A local average in the repulsive lattice gas on a three-dimensional net with coordination 6

The infinite net has sites A, B and C in each cell (x,y,z). The bonds are A–A(1,0,0), A–B(1,0,0), A–B(0,−1,0), A–C, A–C(0,0,−1), B–B(1,0,0), B–C, B–C(0,0,−1), C–C(1,0,0) and their translates, where a bare letter means cell 0. Each site holds n = 0 or 1 particles. The Boltzmann weight has a factor (3/4)^(nᵢnⱼ) for each bond. Bound ⟨nᵢ⟩ on site B, averaged over the lattice's symmetries, in any periodic Gibbs state.

Bounds are rounded outwards (lower ones down, upper ones up), and the gaps between them come from the printed numbers.

Averaging over lattice symmetries keeps a state Gibbs. In a Gibbs state any finite set of free sites has Boltzmann probabilities given its boundary (the Dobrushin–Lanford–Ruelle equations), but the boundary's distribution is unknown. So any quantity's average lies between its least and greatest conditional mean, and terms that average to zero by symmetry may be added to it first. The tables give these conditional means, with one boundary state for each distinct row of means, and in each ⟨X⟩ is the wanted average.

Let site 0 = A be free, with the boundary 1 = A(1,0,0), 2 = A(−1,0,0), 3 = B(1,0,0), 4 = B(0,−1,0), 5 = C, 6 = C(0,0,−1). Take X = n₀ and Y = (n₁ + n₂ + n₃ + n₄)/4. By symmetry ⟨X⟩ = ⟨Y⟩.
boundary | odds 0:1 | X | Y | X − (1/5)(X − Y) | X − (6/29)(X − Y)
000000 | 1:1 | 1/2 | 0 | 0.400 | 0.397
000001 | 4:3 | 3/7 | 0 | 0.343 | 0.340
000011 | 16:9 | 9/25 | 0 | 0.288 | 0.286
000100 | 4:3 | 3/7 | 1/4 | 0.393 | 0.392
000101 | 16:9 | 9/25 | 1/4 | 0.338 | 0.337
000111 | 64:27 | 27/91 | 1/4 | 523/1820 | 0.287
001100 | 16:9 | 9/25 | 1/2 | 0.388 | 0.389
001101 | 64:27 | 27/91 | 1/2 | 0.337 | 0.339
001111 | 256:81 | 81/337 | 1/2 | 0.292 | 0.294
011100 | 64:27 | 27/91 | 3/4 | 0.387 | 0.390
011101 | 256:81 | 81/337 | 3/4 | 0.342 | 0.346
011111 | 1024:243 | 0.1918 | 3/4 | 0.303 | 0.307
111100 | 256:81 | 81/337 | 1 | 0.392 | 3885/9773
111101 | 1024:243 | 0.1918 | 1 | 0.353 | 0.359
111111 | 4096:729 | 0.151 | 1 | 0.321 | 0.327
X − (1/5)(X − Y) is least at 000111, so ⟨X⟩ ≥ 523/1820. X − (6/29)(X − Y) is greatest at 111100, so ⟨X⟩ ≤ 3885/9773.

Using every such identity gives a linear program for the boundary states' probabilities. Each row below adds one set of free sites, which replaces any that it contains. Gaps are relative to |⟨nᵢ⟩|, which is 0.356 at the last row's midpoint.
region added | unknowns | ⟨nᵢ⟩ ≥ | ⟨nᵢ⟩ ≤ | gap | time
each single site | 72 | 0.352 | 0.371 | 5.3% | 0.02 s
B(0,−1,0), A | 360 | 0.352 | 0.364 | 3.4% | 0.04 s
A, B(1,0,0) | 696 | 0.3537 | 0.3581 | 1.2% | 0.2 s
A, A(1,0,0) | 1,336 | 0.3541 | 0.3573 | 0.90% | 2 s
A, A(1,0,0), B(1,0,0) | 1,640 | 0.3542 | 0.3572 | 0.84% | 4 s
A, B, A(1,0,0), B(1,0,0) | 1,672 | 0.3542 | 0.3572 | 0.84% | 2 s

In row 2, the range is [0.184, 0.467] from one region and its own symmetries alone, [0.350, 0.368] with identities between single sites and [0.352, 0.365] with those between pairs. With the weight (3/4)^(nᵢnⱼ) changed to w^(nᵢnⱼ), row 2 gives [0.228, 0.302] at w = 2/5, [0.292, 0.326] at w = 3/5, [0.394, 0.398] at w = 5/6 and [0.437, 0.439] at w = 10/11.